Raising a lower bound with T1 and T2 operators, a few at a time: 9 electrons in 6 orbitals of the methylperoxyl radical with its C–H6 bond stretched to 2.25 Å

The methylperoxyl radical (CH₃O₂, SMILES CO[O], with its heavy atoms numbered from the left), with its C–H6 bond stretched from 1.09 to 2.25 Å. We keep 9 electrons in 6 localized ROHF/6-31G orbitals of the doublet, and freeze the other 16. Filled in the mean field: 1 = sp(O2), 2 = p(O2), 3 = p(O3), 4 = σ(C–H6). Half filled: 5 = p′(O3). Empty: 6 = σ*(C–H6).

Let a_p and b_p remove an up and a down electron from orbital p, and E_pq = a_p†a_q + b_p†b_q. Then H = Σ h_pq E_pq + ½ Σ (pq|rs) (E_pq E_rs − δ_qr E_ps) is defined by these rounded integrals, with h_pq = h_qp and (pq|rs) = (qp|rs) = (rs|pq). Any others are set to zero. That can drop small repulsion integrals. With that and the rounding, this H is only a model of the active space. Energies are in millihartree.
h11 = −4531, h22 = −4251, h33 = −3892, h44 = −2297, h55 = −3872, h66 = −2313, h12 = −24, h13 = 69, h14 = 45, h15 = 14, h16 = −132, h23 = 1, h24 = −52, h25 = 19, h26 = 263, h34 = 16, h36 = −15, h45 = 131, h46 = −332, h56 = −171
(11|11) = 919, (11|22) = 682, (11|33) = 332, (11|44) = 216, (11|55) = 376, (11|66) = 265, (22|22) = 690, (22|33) = 389, (22|44) = 234, (22|55) = 438, (22|66) = 278, (33|33) = 808, (33|44) = 192, (33|55) = 696, (33|66) = 204, (44|44) = 437, (44|55) = 197, (44|66) = 440, (55|55) = 741, (55|66) = 213, (66|66) = 476
(12|12) = 89, (14|14) = 2, (15|15) = 14, (16|16) = 13, (23|23) = 5, (24|24) = 4, (25|25) = 86, (26|26) = 21, (35|35) = 37, (45|45) = 5, (46|46) = 166, (56|56) = 7
(11|12) = 9, (11|13) = 4, (11|15) = 3, (11|16) = 60, (11|24) = 2, (11|25) = −128, (11|26) = −86, (11|34) = −2, (11|45) = −11, (11|46) = 63, (11|56) = 40, (22|12) = 9, (22|14) = −5, (22|16) = 32, (22|24) = 4, (22|25) = −101, (22|26) = −80, (22|34) = −3, (22|45) = −15, (22|46) = 65, (22|56) = 40, (33|15) = −6, (33|16) = 11, (33|24) = −6, (33|25) = 117, (33|26) = −18, (33|34) = −7, (33|36) = 9, (33|45) = −32, (33|46) = 30, (33|56) = 34, (44|12) = 2, (44|14) = −3, (44|16) = −21, (44|24) = 3, (44|25) = −17, (44|26) = 27, (44|35) = 2, (44|36) = −4, (44|45) = 13, (44|46) = −12, (44|56) = −21, (55|13) = 2, (55|15) = −6, (55|16) = 14, (55|24) = −7, (55|25) = 113, (55|26) = −25, (55|34) = −6, (55|36) = 7, (55|45) = −34, (55|46) = 30, (55|56) = 39, (66|14) = −5, (66|15) = 2, (66|16) = −19, (66|24) = 6, (66|25) = −29, (66|26) = 23, (66|36) = −5, (66|45) = 10, (66|46) = 13, (66|56) = −20
(12|14) = −2, (12|15) = −34, (12|16) = −19, (12|25) = −3, (12|35) = −2, (12|46) = −2, (14|16) = 2, (14|24) = −2, (14|46) = −14, (15|16) = 8, (15|25) = −2, (16|25) = −7, (16|26) = −10, (16|45) = −2, (16|56) = 5, (23|35) = 12, (24|25) = −4, (24|26) = 2, (24|45) = −2, (24|46) = 22, (25|26) = 22, (25|36) = 2, (25|45) = −8, (25|46) = −12, (26|45) = 2, (26|46) = −5, (26|56) = −10, (34|35) = −2, (34|46) = −3, (35|36) = 2, (45|46) = −18, (45|56) = −4, (46|56) = 11

E₀ is the lowest energy of this finite-basis H for 9 electrons with total spin 1/2. ⟨H⟩ is linear in the moments γ_pq = ⟨E_pq⟩ and Γ(pq|rs) = ⟨E_pq E_rs⟩ − δ_qr γ_ps, the spin-free one- and two-electron reduced density matrices (RDMs). As H is real, we can take the state to be real, with γ_pq = γ_qp and Γ(pq|rs) = Γ(rs|pq) = Γ(qp|sr). Minimizing ⟨H⟩ over all values of the moments that meet a chosen set of necessary conditions is a semidefinite program, and gives a lower bound (the variational 2-RDM method, or bootstrap).

Our operators are the excitations E_pq, the triplet excitations M_pq = √6 b_p†a_q, the singlet pairs S_pq = b_q a_p + b_p a_q, the triplet pairs T_pq = √6 a_q a_p, the hole pairs S† and T†, and c_p = √2 a_p and c†. The square roots only clear fractions. Averaging a state over all directions of its spin leaves γ and Γ unchanged, so we always do so, for trial states too. Then γ and Γ determine the averages of our operators' products, through ⟨a_p†a_q⟩ = γ_pq/2, ⟨a_p†b_r†b_s a_q⟩ = [2Γ(pq|rs) + Γ(ps|rq)]/6 and ⟨a_p†a_r†a_s a_q⟩ = [Γ(pq|rs) − Γ(ps|rq)]/6, and the same with a and b exchanged.

The N-representability conditions that we impose are:
- Sum rules, two for the number of electrons and one for the total spin: Σ γ_pp = 9, Σ_r Γ(pq|rr) = 8γ_pq and Σ Γ(pq|qp) = −24.
- The square O†O has ⟨O†O⟩ ≥ 0 for every real combination O of the operators in a chosen basis, so that their moment matrix ⟨A†B⟩ is positive semidefinite. It has a block for each type of operator, and the constant 1 counts as type E. Complete blocks give the P (S, T), Q (S†, T†) and G (E, M) conditions.

For a cubic operator O, the three-body terms cancel in the anticommutator {O†, O} = O†O + OO†, which we take as its square. So ⟨{O†, O}⟩ ≥ 0 is one more condition on the same moments (Erdahl). Cubic operators in the basis get blocks of their own, with entries ⟨{A†, B}⟩. The blocks Ec and Ma hold the products E_pq c_r (spin 1/2) and M_pq a_r (spin 3/2), and if complete they give the T2 condition. Sc and Ta hold S_pq c_r (spin 1/2) and T_pq a_r (spin 3/2), and give T1. Not all are independent, as S_pq c_r + S_qr c_p + S_rp c_q = 0.

This H is small enough to diagonalize, so we do that first. To make a trial state, we take the main kets of the exact lowest state, and optimize and round their amplitudes. This trial state, which we don't normalize, gives an upper bound. In its kets, pq creates the singlet pair a_p†b_q† + a_q†b_p†, pp creates a_p†b_p†, and a lone p creates a_p†.
ψ = 1000|11 22 33 44 5⟩ − 375|11 22 33 66 5⟩ + 95|11 22 44 55 3⟩ − 60|11 22 33 55 6⟩ − 54|11 22 33 56 4⟩ + 37|11 22 33 66 4⟩ − 32|11 22 55 66 3⟩ − 32|11 24 33 66 5⟩ + 20|11 33 44 55 6⟩ − 16|11 33 44 55 2⟩ + 16|11 33 44 56 2⟩ + 16|22 33 44 55 1⟩ − 13|11 33 44 66 5⟩ + 12|11 33 55 66 2⟩ + 11|11 22 33 55 4⟩ + 11|11 22 36 44 5⟩ + 10|14 22 33 66 5⟩ + 8|11 25 33 44 6⟩ − 8|11 33 44 66 2⟩ + 7|11 26 33 55 4⟩ − 7|11 33 55 66 4⟩ + 7|16 22 33 44 5⟩ − 6|11 22 34 66 5⟩ − 6|22 33 55 66 1⟩ − 5|11 22 34 55 6⟩ − 5|11 33 46 55 2⟩ − 5|12 33 44 66 5⟩ − 5|16 33 44 55 2⟩ − 4|11 24 55 66 3⟩ − 4|16 22 33 55 4⟩ + 4|22 33 44 55 6⟩ + 4|22 33 44 66 1⟩ − 4|22 33 44 66 5⟩ − 3|11 22 35 66 4⟩ + 3|11 22 44 55 6⟩ − 2|11 44 55 66 3⟩ + 2|15 22 33 44 6⟩ − 2|22 33 46 55 1⟩ − 2|22 33 55 66 4⟩ − |11 25 44 66 3⟩ + |14 33 55 66 2⟩ − |33 44 55 66 1⟩
Its energy is U ≈ −19774.196, and its correlation energy, counted from its first ket, is 66. The orbitals hold 2.00, 2.00, 1.99, 1.74, 1.01 and 0.26 electrons. By the gap we mean U minus the lower bound, and by a gain or loss a rise or fall of the lower bound. We also use E₀ to judge our progress and decide when to stop.

We start with every linear and quadratic operator in the basis. The bound is then −19775.194.

At each step we look for single operators or small groups that would rule out the current minimizer, and shortlist them, mainly by cheap estimates that use ψ. We try each candidate by solving again, and keep the one that raises the bound most per operator. Those that we show or work through are picked afterwards: the winner, and a sample that favours large gains and violations. Choices are made before rounding, and ties or very near ties are broken arbitrarily. Gains, losses and computed bounds follow from the rounded gaps, so a very small gain or loss shows as zero. Moments, matrix entries, weights and other diagnostics are each rounded from unrounded values, so they can disagree in the last digits, or show as zero when small. Numbers are computed in floating point unless they are called proved. Proved bounds are rounded outwards, and the windows between them come from the printed numbers, as do percentages. By the minimizer we mean the optimal moments, taken near their analytic centre if they aren't unique.

The dual solution is a certificate: it writes ⟨H⟩ as the bound plus nonnegative terms, such as weighted squares. A term's slack is its value in ψ, so the slacks add up to the gap and show where the bound, or ψ, falls short. In a tight certificate, an operator's square can therefore have a large weight only if the operator nearly annihilates ψ. A certificate's split into squares isn't unique, so squares that we quote in different places can come from different splits. If a square averages to −v at the minimizer, forcing it up to zero should raise the bound by about kv²/2, where k is its stiffness. A new operator often gains more than that, since it allows other squares too. One extra solve gives the stiffness of every square: 1/k = gᵀ(∇²Φ)⁻¹g, where g is the gradient of that average with respect to the independent moments, and Φ = −μ Σ log det is the interior-point solver's barrier, summed over the blocks and scalar inequalities, at the central path's point with μ = gap/200.

Step 1. The gap is 0.998. We try 7 candidates.
Terms with most slack, taking at most one from each block: the square of M46 − 0.38 M64 + 0.23 M22 + 0.23 M32 + … with weight 23 has 0.21; the square of S46 + 0.7 S66 + 0.24 S44 + 0.11 S55 + … with weight 28 has 0.17; the square of E55 + 0.98 E46 − 0.95 E44 − 0.89 E66 + … with weight 57 has 0.16.
add | lowest eigenvector of the enlarged matrix | eigenvalue −v | eigenvector's square in ψ | k | kv²/2 | gain
E44c5, E45c4 | 0.9 E45c4 + 0.4 E44c5 | −0.039 | 0.010 | 120 | 0.091 | 0.068
E44c5, E45c4, E64c5 | 0.9 E45c4 + 0.4 E44c5 + 0.07 E64c5 | −0.051 | 0.0088 | 140 | 0.18 | 0.114
E44c5, E45c4, E65c4 | 0.9 E45c4 + 0.4 E44c5 − 0.09 E65c4 | −0.055 | 0.011 | 150 | 0.23 | 0.135
E54c6 | E54c6 | −0.045 | 0.017 | 75 | 0.076 | 0.059
M65a6 | M65a6 | −0.056 | 0.012 | 73 | 0.11 | 0.078
S45c6 | S45c6 | −0.054 | 0.0093 | 75 | 0.11 | 0.078
S45c6, S46c5 | 0.8 S45c6 − 0.5 S46c5 | −0.10 | 0.007 | 33 | 0.17 | 0.105
We keep M65a6, which takes two electrons from p′(O3) and σ*(C–H6) and puts one into σ*(C–H6).

Step 2. The gap is 0.920. We try 31 candidates, and show 8.
(a) The minimizer has γ56 = −0.050 (−0.025 in ψ; coefficient −342 in ⟨H⟩, counting every term with this moment) and Γ(56|66) = −0.007 (−0.023 in ψ; coefficient −40 in ⟨H⟩). For A = S45c6, B = S56c4, C = S66c4 and D = S44c5,
⟨{A†, A}⟩ = 4 − 2γ44 − 2γ55 − 2γ66 + 2Γ(44|55) + Γ(44|66) + 2Γ(45|54) + Γ(55|66) = −0.002
⟨{A†, B}⟩ = −2 + γ44 + γ55 + γ66 − Γ(44|55) − Γ(45|54) + Γ(46|64) − Γ(55|66) − Γ(56|65) = −0.017, ⟨{B†, B}⟩ = 4 − 2γ44 − 2γ55 − 2γ66 + Γ(44|55) + Γ(44|66) + 2Γ(55|66) + 2Γ(56|65) = 0.05
⟨{A†, C}⟩ = 2γ56 − 2Γ(44|56) − 2Γ(45|64) − 2Γ(56|66) = −0.024, ⟨{B†, C}⟩ = −4γ56 + 2Γ(44|56) + 4Γ(56|66) = 0.034, ⟨{C†, C}⟩ = 8 − 4γ44 − 8γ66 + 4Γ(44|66) + 4Γ(66|66) = 0.02
⟨{A†, D}⟩ = 2γ46 − 2Γ(44|46) + 2Γ(45|56) = 0.29, ⟨{B†, D}⟩ = 2γ46 − 2Γ(44|46) − 2Γ(45|56) − 2Γ(46|55) = −0.42, ⟨{C†, D}⟩ = −4Γ(46|56) = 0.04, ⟨{D†, D}⟩ = 8 − 8γ44 − 4γ55 + 4Γ(44|44) + 4Γ(44|55) = 3.97
So O = A − 0.8B + 0.8C − 0.2D has ⟨{O†, O}⟩ = −0.12, against 0.057 in ψ.
Adding S44c5, S45c6, S56c4 and S66c4 would give the enlarged matrix the lowest eigenvalue −0.053, whose eigenvector's square has stiffness 160, which suggests a gain of 0.22. They gain 0.232.
(b) The minimizer has Γ(45|64) = 0.038 (0.003 in ψ; coefficient −36 in ⟨H⟩) and γ56 = −0.050 (−0.025 in ψ; coefficient −342 in ⟨H⟩). For A = S45c6, B = S66c4 and C = S66c5,
⟨{A†, A}⟩ = 4 − 2γ44 − 2γ55 − 2γ66 + 2Γ(44|55) + Γ(44|66) + 2Γ(45|54) + Γ(55|66) = −0.002
⟨{A†, B}⟩ = 2γ56 − 2Γ(44|56) − 2Γ(45|64) − 2Γ(56|66) = −0.024, ⟨{B†, B}⟩ = 8 − 4γ44 − 8γ66 + 4Γ(44|66) + 4Γ(66|66) = 0.02
⟨{A†, C}⟩ = 2γ46 − 2Γ(45|56) − 2Γ(46|55) − 2Γ(46|66) = −0.29, ⟨{B†, C}⟩ = −4γ45 + 4Γ(45|66) = 0.05, ⟨{C†, C}⟩ = 8 − 4γ55 − 8γ66 + 4Γ(55|66) + 4Γ(66|66) = 3.93
So O = A + 0.4B + 0.1C has ⟨{O†, O}⟩ = −0.033, against 0.028 in ψ.
Adding S45c6, S66c4 and S66c5 would give eigenvalue −0.031 and stiffness 290, so we expect 0.14. They gain 0.091, and separately they gain 0.002, 0.000 and 0.000.
Gains from other candidates: M42a6, M44a6 and M54a5 → 0.163; M44a6 → 0.003; M45a6 → 0.005; M54a6 → 0.004; S44c5, S45c6 and S66c4 → 0.119; S45c6 → 0.002.
We keep S44c5, S45c6, S56c4 and S66c4. To see why S56c4 and S44c5 go together, note that S56c4|11 22 33 56 4⟩ = S44c5|11 22 33 44 5⟩. These kets have amplitudes −54 and 1000 in ψ, so they cancel in S56c4 + 0.054 S44c5. Its square averages to 0.0089 in ψ, against 0.025 for S56c4 alone. The new certificate has S44c5 in the square of S45c6 − 0.95 S56c4 + 0.58 S66c4 − 0.14 S44c5, with weight 4.0, and its cross terms with S44c5 supply −4.4 of the coefficient −8 of Γ(45|56) in ⟨H⟩.

Step 3. The gap is 0.688. We try 30 candidates, and show 11.
Terms with most slack: the square of E55 − 0.86 E44 + 0.82 E46 − 0.85 + … with weight 68 has 0.12; the square of S45c6 − 0.95 S56c4 + 0.58 S66c4 − 0.14 S44c5 with weight 4.0 has 0.10; the square of M26 − 0.62 M16 + 0.58 M22 + 0.43 M46 + … with weight 23 has 0.07.
(a) The minimizer has Γ(45|56) = 0.12 (0.08 in ψ; coefficient −8 in ⟨H⟩). For A = S56c4, B = S44c5 and C = S66c5,
⟨{A†, A}⟩ = 4 − 2γ44 − 2γ55 − 2γ66 + Γ(44|55) + Γ(44|66) + 2Γ(55|66) + 2Γ(56|65) = 0.0322
⟨{A†, B}⟩ = 2γ46 − 2Γ(44|46) − 2Γ(45|56) − 2Γ(46|55) = −0.338, ⟨{B†, B}⟩ = 8 − 8γ44 − 4γ55 + 4Γ(44|44) + 4Γ(44|55) = 3.98
⟨{A†, C}⟩ = 2γ46 + 2Γ(45|56) − 2Γ(46|66) = 0.338, ⟨{B†, C}⟩ = 4Γ(46|46) = −2.59, ⟨{C†, C}⟩ = 8 − 4γ55 − 8γ66 + 4Γ(55|66) + 4Γ(66|66) = 3.92
So O = A + 0.05B − 0.05C has ⟨{O†, O}⟩ = −0.0027, against 0.0065 in ψ.
Adding S66c5 would give eigenvalue −0.0066 and stiffness 1100, so we expect 0.024. It gains 0.042.
(b) The minimizer has γ56 = −0.039 (−0.025 in ψ; coefficient −342 in ⟨H⟩). For A = S56c4, B = S66c4, C = S25c4 and D = S44c5,
⟨{A†, A}⟩ = 4 − 2γ44 − 2γ55 − 2γ66 + Γ(44|55) + Γ(44|66) + 2Γ(55|66) + 2Γ(56|65) = 0.0322
⟨{A†, B}⟩ = −4γ56 + 2Γ(44|56) + 4Γ(56|66) = −0.0005, ⟨{B†, B}⟩ = 8 − 4γ44 − 8γ66 + 4Γ(44|66) + 4Γ(66|66) = 0.0098
⟨{A†, C}⟩ = −2γ26 + 2Γ(25|56) + Γ(26|44) + 2Γ(26|55) = −0.078, ⟨{B†, C}⟩ = 4Γ(26|56) = 0.072, ⟨{C†, C}⟩ = 4 − 2γ22 − 2γ44 − 2γ55 + Γ(22|44) + 2Γ(22|55) + 2Γ(25|52) + Γ(44|55) = 1.75
⟨{A†, D}⟩ = 2γ46 − 2Γ(44|46) − 2Γ(45|56) − 2Γ(46|55) = −0.338, ⟨{B†, D}⟩ = −4Γ(46|56) = 0.056, ⟨{C†, D}⟩ = 2γ24 − 2Γ(24|44) − 2Γ(24|55) − 2Γ(25|54) = 0.02, ⟨{D†, D}⟩ = 8 − 8γ44 − 4γ55 + 4Γ(44|44) + 4Γ(44|55) = 3.98
So O = A − 0.7B + 0.1C + 0.1D has ⟨{O†, O}⟩ = −0.0057, against 0.017 in ψ.
Adding S25c4 would give eigenvalue −0.0064 and stiffness 4000, so we expect 0.082. It gains 0.049.
Gains from other candidates: M42a6, M44a6 and M54a5 → 0.040; M44a6 and M54a5 → 0.002; S25c6 → 0.023; S34c6 → 0.006; S44c2 → 0.024; S44c6 and S66c5 → 0.058; S55c6 → 0.027; S66c1 → 0.003; S66c2 → 0.028.
We keep S25c4, which takes three electrons from p(O2), σ(C–H6) and p′(O3). The new certificate has S25c4 in the square of S45c6 − 0.99 S56c4 + 0.58 S66c4 − 0.08 S25c4 + …, with weight 4.4.

Step 4. The gap is 0.639. We try 30 candidates, and show 10.
(a) The minimizer has Γ(44|56) = −0.033 (−0.007 in ψ; coefficient −42 in ⟨H⟩). For A = S45c6, B = S66c4 and C = S66c5,
⟨{A†, A}⟩ = 4 − 2γ44 − 2γ55 − 2γ66 + 2Γ(44|55) + Γ(44|66) + 2Γ(45|54) + Γ(55|66) = 0.0109
⟨{A†, B}⟩ = 2γ56 − 2Γ(44|56) − 2Γ(45|64) − 2Γ(56|66) = 0.0045, ⟨{B†, B}⟩ = 8 − 4γ44 − 8γ66 + 4Γ(44|66) + 4Γ(66|66) = 0.009
⟨{A†, C}⟩ = 2γ46 − 2Γ(45|56) − 2Γ(46|55) − 2Γ(46|66) = −0.197, ⟨{B†, C}⟩ = −4γ45 + 4Γ(45|66) = 0.020, ⟨{C†, C}⟩ = 8 − 4γ55 − 8γ66 + 4Γ(55|66) + 4Γ(66|66) = 3.93
So O = A − 0.5B + 0.05C has ⟨{O†, O}⟩ = −0.0022, against 0.0074 in ψ.
Adding S66c5 would give eigenvalue −0.0060 and stiffness 1100, so we expect 0.020. It gains 0.037.
(b) The minimizer has γ66 = 0.2610 (0.2595 in ψ) and Γ(66|66) = 0.2489 (0.2502 in ψ). For A = S66c4, B = S66c2, C = S25c4 and D = S44c5,
⟨{A†, A}⟩ = 8 − 4γ44 − 8γ66 + 4Γ(44|66) + 4Γ(66|66) = 0.0093
⟨{A†, B}⟩ = −4γ24 + 4Γ(24|66) = 0.0914, ⟨{B†, B}⟩ = 8 − 4γ22 − 8γ66 + 4Γ(22|66) + 4Γ(66|66) = 0.98
⟨{A†, C}⟩ = 4Γ(26|56) = 0.068, ⟨{B†, C}⟩ = −2Γ(46|56) = 0.03, ⟨{C†, C}⟩ = 4 − 2γ22 − 2γ44 − 2γ55 + Γ(22|44) + 2Γ(22|55) + 2Γ(25|52) + Γ(44|55) = 1.75
⟨{A†, D}⟩ = −4Γ(46|56) = 0.056, ⟨{B†, D}⟩ = 0, ⟨{C†, D}⟩ = 2γ24 − 2Γ(24|44) − 2Γ(24|55) − 2Γ(25|54) = 0.02, ⟨{D†, D}⟩ = 8 − 8γ44 − 4γ55 + 4Γ(44|44) + 4Γ(44|55) = 3.98
So O = A − 0.1B − 0.04C − 0.01D has ⟨{O†, O}⟩ = −0.0023, against 0.0074 in ψ.
Adding S66c2 would give eigenvalue −0.0052 and stiffness 5200, so we expect 0.070. It gains 0.041.
Gains from other candidates: M42a6, M44a6 and M54a5 → 0.029; S25c6 → 0.025; S35c4 → 0.004; S44c2 → 0.035; S44c6 → 0.002; S44c6, S55c6 and S66c5 → 0.056; S44c6 and S66c5 → 0.055; S55c6 → 0.021.
We keep S66c2, which takes three electrons from p(O2) and σ*(C–H6). Note that S66c4|11 24 33 66 5⟩ = S66c2|11 22 33 66 5⟩. These kets have amplitudes −32 and −375 in ψ, so they cancel in S66c4 − 0.085 S66c2. Its square averages to 0.0080 in ψ, against 0.016 for S66c4 alone. The new certificate has S66c2 in the square of S66c4 − 0.68 S56c4 + 0.3 S45c6 − 0.1 S66c2 + …, with weight 8.0.

Step 5. The gap is 0.598. We try 29 candidates, and show 10.
(a) The minimizer has γ45 = −0.033 (−0.024 in ψ; coefficient 262 in ⟨H⟩) and Γ(45|56) = 0.117 (0.082 in ψ; coefficient −8 in ⟨H⟩). For A = S56c4, B = S55c6 and C = S44c5,
⟨{A†, A}⟩ = 4 − 2γ44 − 2γ55 − 2γ66 + Γ(44|55) + Γ(44|66) + 2Γ(55|66) + 2Γ(56|65) = 0.031
⟨{A†, B}⟩ = 2γ45 − 2Γ(45|55) + 2Γ(46|65) = −0.003, ⟨{B†, B}⟩ = 8 − 8γ55 − 4γ66 + 4Γ(55|55) + 4Γ(55|66) = 0.033
⟨{A†, C}⟩ = 2γ46 − 2Γ(44|46) − 2Γ(45|56) − 2Γ(46|55) = −0.324, ⟨{B†, C}⟩ = −4Γ(45|46) = −0.19, ⟨{C†, C}⟩ = 8 − 8γ44 − 4γ55 + 4Γ(44|44) + 4Γ(44|55) = 3.98
So O = A + 0.6B + 0.1C has ⟨{O†, O}⟩ = −0.0085, against 0.010 in ψ.
Adding S55c6 would give eigenvalue −0.013 and stiffness 250, so we expect 0.021. It gains 0.029.
(b) The minimizer has Γ(44|56) = −0.028 (−0.007 in ψ; coefficient −42 in ⟨H⟩). For A = S45c6, B = S66c4, C = S56c4 and D = S66c5,
⟨{A†, A}⟩ = 4 − 2γ44 − 2γ55 − 2γ66 + 2Γ(44|55) + Γ(44|66) + 2Γ(45|54) + Γ(55|66) = 0.0115
⟨{A†, B}⟩ = 2γ56 − 2Γ(44|56) − 2Γ(45|64) − 2Γ(56|66) = 0.0064, ⟨{B†, B}⟩ = 8 − 4γ44 − 8γ66 + 4Γ(44|66) + 4Γ(66|66) = 0.012
⟨{A†, C}⟩ = −2 + γ44 + γ55 + γ66 − Γ(44|55) − Γ(45|54) + Γ(46|64) − Γ(55|66) − Γ(56|65) = −0.0159, ⟨{B†, C}⟩ = −4γ56 + 2Γ(44|56) + 4Γ(56|66) = −0.0064, ⟨{C†, C}⟩ = 4 − 2γ44 − 2γ55 − 2γ66 + Γ(44|55) + Γ(44|66) + 2Γ(55|66) + 2Γ(56|65) = 0.031
⟨{A†, D}⟩ = 2γ46 − 2Γ(45|56) − 2Γ(46|55) − 2Γ(46|66) = −0.197, ⟨{B†, D}⟩ = −4γ45 + 4Γ(45|66) = 0.027, ⟨{C†, D}⟩ = 2γ46 + 2Γ(45|56) − 2Γ(46|66) = 0.324, ⟨{D†, D}⟩ = 8 − 4γ55 − 8γ66 + 4Γ(55|66) + 4Γ(66|66) = 3.93
So O = A − 0.9B − 0.8C + 0.1D has ⟨{O†, O}⟩ = −0.011, against 0.019 in ψ.
Adding S66c5 would give eigenvalue −0.0088 and stiffness 1400, so we expect 0.054. It gains 0.040.
Gains from other candidates: S25c6 → 0.020; S26c4 → 0.002; S36c4 → 0.008; S44c1 → 0.008; S44c2 → 0.009; S44c6, S55c6 and S66c5 → 0.070; S44c6 and S66c5 → 0.069; S46c2 → 0.006.
We keep S66c5, which takes three electrons from p′(O3) and σ*(C–H6).

Step 6. The gap is 0.558. We try 29 candidates, and show 12.
Slack in each block or other part of the certificate, leaving out any that rounds to zero: E 0.19, M 0.07, S 0.04, S† 0.10, T† 0.06, Sc 0.10.
(a) The minimizer has γ45 = −0.030 (−0.024 in ψ; coefficient 262 in ⟨H⟩) and Γ(46|65) = 0.011 (0.017 in ψ; coefficient 22 in ⟨H⟩). For A = S56c4, B = S55c6, C = S45c6 and D = S44c5,
⟨{A†, A}⟩ = 4 − 2γ44 − 2γ55 − 2γ66 + Γ(44|55) + Γ(44|66) + 2Γ(55|66) + 2Γ(56|65) = 0.0275
⟨{A†, B}⟩ = 2γ45 − 2Γ(45|55) + 2Γ(46|65) = −0.0042, ⟨{B†, B}⟩ = 8 − 8γ55 − 4γ66 + 4Γ(55|55) + 4Γ(55|66) = 0.033
⟨{A†, C}⟩ = −2 + γ44 + γ55 + γ66 − Γ(44|55) − Γ(45|54) + Γ(46|64) − Γ(55|66) − Γ(56|65) = −0.0130, ⟨{B†, C}⟩ = −4γ45 + 4Γ(45|55) + 2Γ(45|66) = 0.0030, ⟨{C†, C}⟩ = 4 − 2γ44 − 2γ55 − 2γ66 + 2Γ(44|55) + Γ(44|66) + 2Γ(45|54) + Γ(55|66) = 0.009
⟨{A†, D}⟩ = 2γ46 − 2Γ(44|46) − 2Γ(45|56) − 2Γ(46|55) = −0.283, ⟨{B†, D}⟩ = −4Γ(45|46) = −0.188, ⟨{C†, D}⟩ = 2γ46 − 2Γ(44|46) + 2Γ(45|56) = 0.154, ⟨{D†, D}⟩ = 8 − 8γ44 − 4γ55 + 4Γ(44|44) + 4Γ(44|55) = 3.99
So O = A + 0.8B − 0.7C + 0.14D has ⟨{O†, O}⟩ = −0.012, against 0.020 in ψ.
Adding S55c6 would give eigenvalue −0.0083 and stiffness 310, so we expect 0.011. It gains 0.019.
(b) The minimizer has Γ(44|45) = −0.018 (−0.010 in ψ; coefficient 26 in ⟨H⟩) and Γ(46|65) = 0.011 (0.017 in ψ; coefficient 22 in ⟨H⟩). For A = S56c4, B = S44c6 and C = S66c5,
⟨{A†, A}⟩ = 4 − 2γ44 − 2γ55 − 2γ66 + Γ(44|55) + Γ(44|66) + 2Γ(55|66) + 2Γ(56|65) = 0.027
⟨{A†, B}⟩ = 2γ45 − 2Γ(44|45) − 2Γ(45|66) − 2Γ(46|65) = 0.0042, ⟨{B†, B}⟩ = 8 − 8γ44 − 4γ66 + 4Γ(44|44) + 4Γ(44|66) = 0.025
⟨{A†, C}⟩ = 2γ46 + 2Γ(45|56) − 2Γ(46|66) = 0.282, ⟨{B†, C}⟩ = −4Γ(45|46) = −0.188, ⟨{C†, C}⟩ = 8 − 4γ55 − 8γ66 + 4Γ(55|66) + 4Γ(66|66) = 3.93
So O = A − 0.8B − 0.1C has ⟨{O†, O}⟩ = −0.011, against 0.0085 in ψ.
Adding S44c6 would give eigenvalue −0.011 and stiffness 290, so we expect 0.018. It gains 0.029.
Gains from other candidates: S15c4 → 0.006; S16c4 → 0.003; S22c4 → 0.019; S25c6 → 0.027; S26c4 → 0.008; S26c4, S44c6 and S55c6 → 0.035; S34c6 → 0.006; S35c4 → 0.005; S35c6 → 0.004; S46c2 → 0.015.
We keep S44c6, which takes three electrons from σ(C–H6) and σ*(C–H6). The new certificate has S44c6 in the square of S66c4 − 0.79 S56c4 + 0.58 S45c6 + 0.23 S44c6 + …, with weight 8.3, and its cross terms with S44c6 supply −15 of the coefficient −24 of Γ(44|46) in ⟨H⟩.

Step 7. The gap is 0.529. We try 29 candidates, and show 9.
The minimizer has γ45 = −0.0273 (−0.0241 in ψ; coefficient 262 in ⟨H⟩). For A = S45c6, B = S44c6, C = S25c6 and D = S44c5,
⟨{A†, A}⟩ = 4 − 2γ44 − 2γ55 − 2γ66 + 2Γ(44|55) + Γ(44|66) + 2Γ(45|54) + Γ(55|66) = 0.0083
⟨{A†, B}⟩ = −4γ45 + 4Γ(44|45) + 2Γ(45|66) = 0.0071, ⟨{B†, B}⟩ = 8 − 8γ44 − 4γ66 + 4Γ(44|44) + 4Γ(44|66) = 0.023
⟨{A†, C}⟩ = −2γ24 + 2Γ(24|55) + Γ(24|66) + 2Γ(25|54) = 0.029, ⟨{B†, C}⟩ = 4Γ(24|54) = −0.025, ⟨{C†, C}⟩ = 4 − 2γ22 − 2γ55 − 2γ66 + 2Γ(22|55) + Γ(22|66) + 2Γ(25|52) + Γ(55|66) = 0.26
⟨{A†, D}⟩ = 2γ46 − 2Γ(44|46) + 2Γ(45|56) = 0.151, ⟨{B†, D}⟩ = −4γ56 + 4Γ(44|56) = 0.04, ⟨{C†, D}⟩ = −2Γ(24|64) = 0.01, ⟨{D†, D}⟩ = 8 − 8γ44 − 4γ55 + 4Γ(44|44) + 4Γ(44|55) = 3.99
So O = A − 0.4B − 0.1C − 0.03D has ⟨{O†, O}⟩ = −0.0033, against 0.0036 in ψ.
Adding S25c6 would give eigenvalue −0.0045 and stiffness 2300, so we expect 0.023. It gains 0.026.
Gains from other candidates: S14c6 → 0.003; S22c4 → 0.017; S34c6 → 0.007; S46c1 → 0.004; S46c2 → 0.018; S55c6 → 0.001; S56c2 → 0.020; S66c1 → 0.017.
We keep S25c6, which takes three electrons from p(O2), p′(O3) and σ*(C–H6). The new certificate has S25c6 in the square of S45c6 − 0.85 S56c4 + 0.19 S66c4 − 0.12 S25c6 + …, with weight 5.6, and its cross terms with S25c6 supply −4.0 of the coefficient −14 of Γ(24|55) in ⟨H⟩.

Step 8. The gap is 0.503. We try 29 candidates, and show 7.
Terms with most slack: the square of E46 − 0.66 E26 + 0.63 E16 − 0.62 E44 + … with weight 68 has 0.08; the square of S66c4 − 0.88 S56c4 + 0.62 S45c6 + 0.27 S44c6 + … with weight 7.6 has 0.05; the square of S22† − 0.48 S25† − 0.44 S12† + 0.43 S11† + … with weight 107 has 0.05.
Gains from some candidates: S14c6 → 0.004; S15c4 → 0.006; S22c4 → 0.016; S26c4 → 0.009; S44c1 → 0.014; S55c6 → 0.003; S66c1 → 0.017.
A larger group can help where its members can't. So when progress is slow, we may also add many of a block's operators at once, and repeatedly drop those that the certificate needs least. Of the groups along the way that are small enough for one step (never over 14) and keep over 15% of the gain that the pruning starts with, we take the one that gains most per operator. Blocks that are hardly violated or lack fewer than four operators are left out. A dash means that the operators added gain too little to be worth pruning, or that pruning left no such group. In blocks Ec, Ma and Sc the pruning starts from only 64 of the missing operators.
block | lowest eigenvalue if complete | missing operators | gain from all | group left by pruning | its gain | per operator
Ec | −0.013 | 216 | 0.476 | E22c4, E24c2, E26c2, E33c6, E52c6, E54c4, E54c6, E55c6, E56c4, E56c6, E64c4, E64c6, E66c6 | 0.026 | 0.0020
Ma | −0.0070 | 89 | 0.226 | M22a4, M22a5, M22a6, M24a5, M24a6, M42a5, M42a6, M44a5, M44a6, M52a4, M54a5, M62a4, M64a5 | 0.128 | 0.010
Sc | −0.011 | 81 | 0.206 | S22c4, S44c2, S45c2, S66c1 | 0.062 | 0.016
We keep S66c1, which takes three electrons from sp(O2) and σ*(C–H6).

Step 9. The gap is 0.486. We try 30 candidates, and show 8.
add | eigenvector | −v | in ψ | k | kv²/2 | gain
S14c5 | 0.9 S66c4 − 0.3 S56c4 + 0.2 S44c6 − 0.008 S14c5 + … | −0.00011 | 0.0017 | 110000 | 0.001 | 0.002
S15c4 | 0.7 S66c4 − 0.6 S56c4 + 0.4 S45c6 + 0.015 S15c4 + … | −0.00040 | 0.0021 | 49000 | 0.004 | 0.007
S22c4 | 0.7 S66c4 + 0.6 S56c4 − 0.4 S45c6 + 0.021 S22c4 + … | −0.0028 | 0.0025 | 7700 | 0.030 | 0.018
S26c4 | 0.7 S56c4 − 0.4 S45c6 − 0.4 S26c4 − 0.2 S44c6 + … | −0.0026 | 0.0034 | 1200 | 0.004 | 0.009
S34c6 | 0.7 S56c4 − 0.6 S45c6 − 0.3 S34c6 − 0.2 S66c4 + … | −0.0012 | 0.0033 | 2100 | 0.002 | 0.007
S44c1 | 0.9 S66c4 − 0.3 S56c4 + 0.2 S44c6 + 0.03 S44c1 + … | −0.00022 | 0.0018 | 120000 | 0.003 | 0.004
S44c2 | 0.9 S66c4 − 0.3 S66c2 − 0.2 S45c6 − 0.1 S44c2 + … | −0.0012 | 0.0024 | 11000 | 0.008 | 0.013
S56c1 | 0.8 S45c6 − 0.6 S56c4 − 0.1 S25c6 − 0.03 S56c1 + … | −0.00028 | 0.0036 | 14000 | 0.001 | 0.003
We keep S22c4, which takes three electrons from p(O2) and σ(C–H6).

Step 10. The gap is 0.468. We try 36 candidates, and show 6.
Gains from some candidates: S26c4, S36c4 and S46c2 → 0.022; S34c6 → 0.008; S36c4 → 0.010; S44c2 → 0.006; S46c2 → 0.007; S55c6 → 0.009.
We again add many operators at once and prune them. In blocks Ec, Ma and Sc the pruning starts from only 64 of the missing operators.
block | lowest eigenvalue if complete | missing operators | gain from all | group left by pruning | its gain | per operator
Ec | −0.012 | 216 | 0.441 | E22c6, E44c4, E45c6, E46c6, E52c6, E54c4, E54c6, E56c4, E56c6, E64c4, E64c6, E65c6, E66c5, E66c6 | 0.019 | 0.0014
Ma | −0.0056 | 89 | 0.214 | M22a4, M22a6, M24a5, M24a6, M42a6, M52a4, M62a4 | 0.067 | 0.010
Sc | −0.0085 | 79 | 0.171 | S44c2, S45c2 | 0.027 | 0.014
We keep S44c2 and S45c2.

Step 11. The gap is 0.441. We try 34 candidates, and show 4.
Gains from some candidates: S22c5 → 0.005; S36c2 → 0.004; S44c1 → 0.012; S46c2 → 0.012.
We again add many operators at once and prune them. In blocks Ec, Ma and Sc the pruning starts from only 64 of the missing operators.
block | lowest eigenvalue if complete | missing operators | gain from all | group left by pruning | its gain | per operator
Ec | −0.010 | 216 | 0.414 | E33c6, E44c4, E45c6, E46c6, E52c6, E54c4, E54c6, E56c4, E56c6, E64c4, E64c6, E65c6, E66c5, E66c6 | 0.015 | 0.0011
Ma | −0.0049 | 89 | 0.196 | M22a4, M22a6, M24a5, M24a6, M42a6, M52a4, M62a4 | 0.060 | 0.0086
Sc | −0.0078 | 77 | 0.144 | S22c5, S34c2, S36c2, S36c4, S44c1, S46c2, S55c6, S56c2 | 0.070 | 0.0088
We keep S44c1, which takes three electrons from sp(O2) and σ(C–H6).

Step 12. The gap is 0.429. We try 32 candidates, and show 10.
add | eigenvector | −v | in ψ | k | kv²/2 | gain
S14c5 | 0.7 S66c4 − 0.5 S66c2 − 0.3 S56c4 − 0.012 S14c5 + … | −0.00022 | 0.0011 | 260000 | 0.006 | 0.007
S26c4 | 0.8 S56c4 − 0.4 S26c4 − 0.4 S44c6 − 0.3 S45c6 + … | −0.0018 | 0.0027 | 1900 | 0.003 | 0.008
S34c2 | 0.7 S66c4 − 0.6 S66c2 − 0.4 S56c4 + 0.007 S34c2 + … | −0.00015 | 0.0015 | 140000 | 0.002 | 0.004
S34c6 | 0.7 S45c6 − 0.5 S56c4 + 0.3 S34c6 + 0.1 S66c4 + … | −0.0020 | 0.0030 | 970 | 0.002 | 0.008
S34c6, S46c2 | 0.7 S45c6 − 0.6 S56c4 − 0.4 S46c2 + 0.3 S34c6 + … | −0.0032 | 0.0025 | 1000 | 0.005 | 0.017
S34c6, S46c2, S55c4 | 0.7 S45c6 − 0.6 S56c4 − 0.4 S46c2 + 0.2 S34c6 + … | −0.0036 | 0.0024 | 1100 | 0.007 | 0.021
S46c2 | 0.6 S45c6 − 0.6 S56c4 − 0.5 S46c2 − 0.09 S44c6 + … | −0.0021 | 0.0024 | 1600 | 0.004 | 0.011
S55c4 | 0.7 S56c4 − 0.6 S45c6 + 0.3 S66c4 + 0.09 S55c4 + … | −0.00072 | 0.0028 | 10000 | 0.003 | 0.005
S55c6 | 0.7 S45c6 − 0.5 S44c6 + 0.4 S66c4 + 0.3 S55c6 + … | −0.0015 | 0.0037 | 2800 | 0.003 | 0.004
S56c2 | 0.9 S56c4 − 0.3 S44c6 + 0.2 S66c4 − 0.08 S56c2 + … | −0.0011 | 0.0019 | 8400 | 0.005 | 0.007
We keep S46c2, which takes three electrons from p(O2), σ(C–H6) and σ*(C–H6).

Step 13. The gap is 0.418. We try 37 candidates, and show 10.
add | eigenvector | −v | in ψ | k | kv²/2 | gain
S14c5 | 0.7 S66c4 − 0.5 S66c2 − 0.3 S56c4 − 0.012 S14c5 + … | −0.00023 | 0.0010 | 220000 | 0.006 | 0.007
S22c6, S55c6 | 0.6 S44c6 − 0.5 S45c6 − 0.5 S56c4 − 0.3 S66c4 + … | −0.0020 | 0.0035 | 2000 | 0.004 | 0.004
S23c4 | 0.5 S66c4 − 0.5 S66c2 − 0.5 S56c4 − 0.008 S23c4 + … | −0.00019 | 0.0017 | 88000 | 0.002 | 0.004
S26c5, S34c6, S55c6 | 0.7 S56c4 − 0.5 S44c6 + 0.3 S55c6 − 0.2 S46c2 + … | −0.0028 | 0.0021 | 2200 | 0.009 | 0.014
S34c2 | 0.5 S66c2 − 0.5 S45c6 − 0.4 S66c4 − 0.011 S34c2 + … | −0.00037 | 0.0016 | 54000 | 0.004 | 0.008
S34c6 | 0.7 S45c6 − 0.6 S56c4 + 0.3 S34c6 + 0.2 S44c6 + … | −0.0013 | 0.0026 | 1300 | 0.001 | 0.006
S34c6, S55c4, S56c2 | 0.7 S56c4 − 0.4 S45c6 − 0.3 S44c6 − 0.3 S34c6 + … | −0.0023 | 0.0016 | 1900 | 0.005 | 0.015
S35c6 | 0.9 S45c6 − 0.4 S56c4 − 0.3 S46c2 − 0.04 S35c6 + … | −0.00033 | 0.0023 | 17000 | 0.001 | 0.004
S36c4 | 0.7 S45c6 − 0.5 S56c4 − 0.3 S36c4 + 0.3 S66c4 + … | −0.0014 | 0.0029 | 1700 | 0.002 | 0.008
S56c2 | 0.7 S56c4 − 0.5 S44c6 − 0.4 S46c2 − 0.1 S56c2 + … | −0.0012 | 0.0017 | 4500 | 0.003 | 0.003
We keep S34c2, which takes three electrons from p(O2), p(O3) and σ(C–H6).

Step 14. The gap is 0.410. We try 33 candidates, and show 6.
Slack by part: E 0.132, M 0.067, S 0.012, S† 0.082, T† 0.055, Sc 0.062.
Gains from some candidates: S23c6 → 0.002; S26c5 → 0.003; S26c5 and S55c6 → 0.007; S35c6 → 0.003; S36c4 → 0.007; S56c2 → 0.003.
We again add many operators at once and prune them. In blocks Ec, Ma and Sc the pruning starts from only 64 of the missing operators.
block | lowest eigenvalue if complete | missing operators | gain from all | group left by pruning | its gain | per operator
Ec | −0.0082 | 216 | 0.383 | – | – | –
Ma | −0.0049 | 89 | 0.179 | M22a4, M22a6, M24a5, M24a6, M42a5, M42a6, M52a4, M62a4 | 0.072 | 0.0090
Sc | −0.0064 | 74 | 0.113 | S22c5, S36c2, S36c4, S55c6, S56c2 | 0.039 | 0.0078
We keep M22a4, M22a6, M24a5, M24a6, M42a5, M42a6, M52a4 and M62a4.

With 25 operators added, the bound is −19774.534 and the gap is 0.338. We stop here to keep the program small.

To judge what completing one block would gain, we can add up kv²/2 over the negative eigenvectors that it would have at the last minimizer:
block | lowest eigenvalue | Σ kv²/2 | gain
Ec | −0.0084 | 0.30 | 0.311
Ma | −0.0048 | 0.059 | 0.107
Sc | −0.0060 | 0.051 | 0.098
Ta | 0.0013 | 0 | 0.000
Completing every cubic block would leave a gap of 0.022.

To see which of the first 13 choices still matter, we take each out of the final basis in turn:
operators | gain when added | loss if removed now
M65a6 | 0.078 | 0.001
S44c5, S45c6, S56c4, S66c4 | 0.232 | 0.470
S25c4 | 0.049 | 0.056
S66c2 | 0.041 | 0.042
S66c5 | 0.040 | 0.039
S44c6 | 0.029 | 0.041
S25c6 | 0.026 | 0.020
S66c1 | 0.017 | 0.021
S22c4 | 0.018 | 0.019
S44c2, S45c2 | 0.027 | 0.034
S44c1 | 0.012 | 0.014
S46c2 | 0.011 | 0.009
S34c2 | 0.008 | 0.008

Call an orbital full if it holds over 1.5 electrons in ψ, empty if under 0.5, and otherwise half-full. This is what the bound loses when a whole class of operators is taken out of the basis, leaving aside the constant and any linear operators:
block | takes electrons from | puts them into | operators | loss
Ma | full, full | full | 1 | 0.067
Ma | empty, full | full | 3 | 0.072
Ma | full, half-full | full | 2 | 0.067
Ma | full, full | half-full | 1 | 0.069
Ma | full, full | empty | 1 | 0.021
Ma | empty, half-full | empty | 1 | 0.001
Sc | full, full, full | – | 4 | 0.055
Sc | full, full, half-full | – | 3 | 0.174
Sc | empty, full, half-full | – | 3 | 0.463
Sc | empty, full, full | – | 2 | 0.050
Sc | empty, empty, full | – | 3 | 0.248
Sc | empty, empty, half-full | – | 1 | 0.039

The sum-of-squares certificate for the conditions that we chose, rounded to rational numbers and verified in exact arithmetic, proves E₀ ≥ −19774.535. These are some of its main squares:
weight | operator | slack
146 | E16 + 0.27 E46 − 0.23 E26 + 0.23 + … | 0.027
67 | E55 + 0.89 E33 + 0.47 E12 − 2.73 + … | 0.037
39 | E46 − 0.67 E26 + 0.41 E34 + 0.4 E64 + … | 0.033
35 | M22a6 + 0.84 M22a4 + 0.25 M42a6 + 0.24 M24a6 + … | 0.041
16 | S66c4 − 0.75 S66c2 − 0.51 S56c4 + 0.31 S44c6 + … | 0.033
5.7 | S45c6 − 0.67 S56c4 − 0.24 S46c2 − 0.15 S66c2 + … | 0.024
Since E16 puts an electron into the nearly full sp(O2), it nearly annihilates ψ, and its square averages to only 0.0005 there.
Note that E46|11 22 33 66 5⟩ = E64|11 22 33 44 5⟩. These kets have amplitudes −375 and 1000 in ψ, so they cancel in E46 + 0.38 E64. Its square averages to 0.010 in ψ, against 0.25 for E46 alone.

With the trial state, we have proved −19774.535 ≤ E₀ ≤ −19774.196, a window of 0.339, or 0.51% of ψ's correlation energy. Our earlier diagonalization gave E₀ ≈ −19774.213, so the lower bound is off by 0.322 and the upper by 0.017.